Is there a gap in a qubit chain with the move 0110 ↔ 1001?

Each site of an infinite chain has the states |0⟩, |1⟩, and H = Σhᵢ, where hᵢ acts on 4 consecutive sites as P₁ + P₂, with orthogonal projectors on
P₁: 2|0110⟩ − |1001⟩
P₂: the span of |1100⟩, |1101⟩
Bound Δ, the infimum of the positive spectrum over all finite defects and domain walls between zero-energy states.

All bounds are rounded outwards (lower ones down, upper ones up). The percentage width comes from the printed bounds, as does the percentage after “at least”, which is rounded down.

The moves conserve the count N(1). Up to period 3, the repeating patterns on which no term acts are 0, 1 and 01.

Upper bounds. H maps a finite defect in such patterns only to other shapes and positions of it, and any positive level among these is at least Δ (z is the Bloch phase per step, tried at ±1). A search of hundreds of defects for low levels gave these examples:
- …0101 10 0101… only hops, in steps of 2. On it 5H = 10 − 2z − 2z⁻¹. At z = 1 this is 6/5.
- …111 000… cannot move. On it H = 1.
- …000 11 000… and …000 1001 000… form a closed class, which stays in place. On it 5H = [[9,−2], [−2,1]]. Here the lowest level is (5 − 2√5)/5 ≤ 0.105573.

On 5 sites, h₁+h₂ splits the strings on which it acts into connected classes:
00110 01001: [[4,−2], [−2,1]]/5, eigenvalues 0, 1
01100 10010 (and 1 more with this spectrum): [[9,−2], [−2,1]]/5, characteristic polynomial 5x² − 10x + 1, eigenvalues (5 − 2√5)/5, (5 + 2√5)/5
10110 11001: [[4,−2], [−2,6]]/5, characteristic polynomial 5x² − 10x + 4, eigenvalues (5 − √5)/5, (5 + √5)/5
11000 (and 4 more with this spectrum): 1

On 7 sites, h₁+h₂+h₃+h₄ has these lowest classes:
0000110 0001001: [[4,−2], [−2,1]]/5, eigenvalues 0, 1
0001100 0010010 (and 5 more with this spectrum): [[9,−2], [−2,1]]/5, characteristic polynomial 5x² − 10x + 1, eigenvalues (5 − 2√5)/5, (5 + 2√5)/5
0010110 0011001 0100101: [[4,−2,0], [−2,10,−2], [0,−2,1]]/5, characteristic polynomial 25x³ − 75x² + 46x − 4, eigenvalues 0.104, 0.701, 2.19
0011010 0100110 0101001: [[9,−2,0], [−2,5,−2], [0,−2,1]]/5, characteristic polynomial (x − 1)(25x² − 50x + 1), eigenvalues (5 − 2√6)/5, 1, (5 + 2√6)/5
0101100 0110010 1001010 (and 3 more with this spectrum): [[9,−2,0], [−2,10,−2], [0,−2,1]]/5, characteristic polynomial 25x³ − 100x² + 101x − 10, eigenvalues 0.111, 1.53, 2.36
0110001 1000110 1001001: [[9,0,−2], [0,4,−2], [−2,−2,2]]/5, characteristic polynomial (x − 1)(25x² − 50x + 4), eigenvalues (5 − √21)/5, 1, (5 + √21)/5
0110110 0111001 1001110: [[13,−2,−2], [−2,6,0], [−2,0,1]]/5, characteristic polynomial 25x³ − 100x² + 89x − 10, eigenvalues 0.131, 1.10, 2.76
1010110 1011001 1100101: [[4,−2,0], [−2,10,−2], [0,−2,6]]/5, characteristic polynomial 25x³ − 100x² + 116x − 40, eigenvalues 0.649, 1.09, 2.26

Lower bounds. Let εₘ be the least nonzero level of m consecutive terms with open ends. Terms more than 3 apart commute, so their products are ≥ 0, and ‖h‖ ≤ 1. Squaring the block and adding its translates, as Knabe did, then gives Δ ≥ (mεₘ − 3²)/(m − 3), which no length below makes positive. More flexibly, a semidefinite program makes Σᵢⱼhᵢhⱼ/(m − |i − j|) − γΣhᵢ/m + Y⊗1 − 1⊗Y ≥ 0 on the block, where Y acts on the excited states of m − 1 terms, within each class of strings that they connect. Over all translates Y cancels and only distant products are missing, so H² ≥ γH and Δ ≥ γ.
m | largest matrix | εₘ ≥ | in the class of | unknowns in Y | γ | seconds
4 | 3 | 0.0202 | 0011010 | 46 | fails (≈ −0.12) | 0.03
5 | 6 | 0.0202 | 00011010 | 122 | 0.105572 | 0.3
6 | 6 | 0.0202 | 000011010 | – | not run | 0.04
7 | 10 | 0.0202 | 0000011010 | – | not run | 0.08
8 | 10 | 0.0202 | 00000011010 | – | not run | 0.1
9 | 20 | 0.0202 | 000000011010 | – | not run | 0.3

What mattered at m = 5. Each version of that inequality is limited by a worst block state (uncertified), whose products at distance 0, 1, … add up to about the best γ, in units of its energy. With Y = 0 it has ≈0, 66, 19, <1, 15% of its energy on successive terms, whereas Y forces equal shares.
version | % of its energy in the leading parts of h | products by distance | γ
Y = 0 | P₁: 80, P₂: 20 | 1.000, −0.811, 0.503, −1.242, ≈0 | none
no products beyond distance 3 | P₁: 50, P₂: 50 | 1.000, −0.894, ≈0, ≈0 | 0.105572
full | P₁: 50, P₂: 50 | 1.000, −0.894, ≈0, ≈0, ≈0 | 0.105572

So 0.105572 ≤ Δ ≤ 0.105573, a width of under 0.001% of the upper bound. The level ε₉ ≤ 0.0203, with ≈0, ≈0, ≈0, ≈0, ≈0, ≈0, 50, 42, 8% of its energy on successive terms (averaged over its degenerate states), lies at least 80% below Δ: the ends put it inside the bulk gap.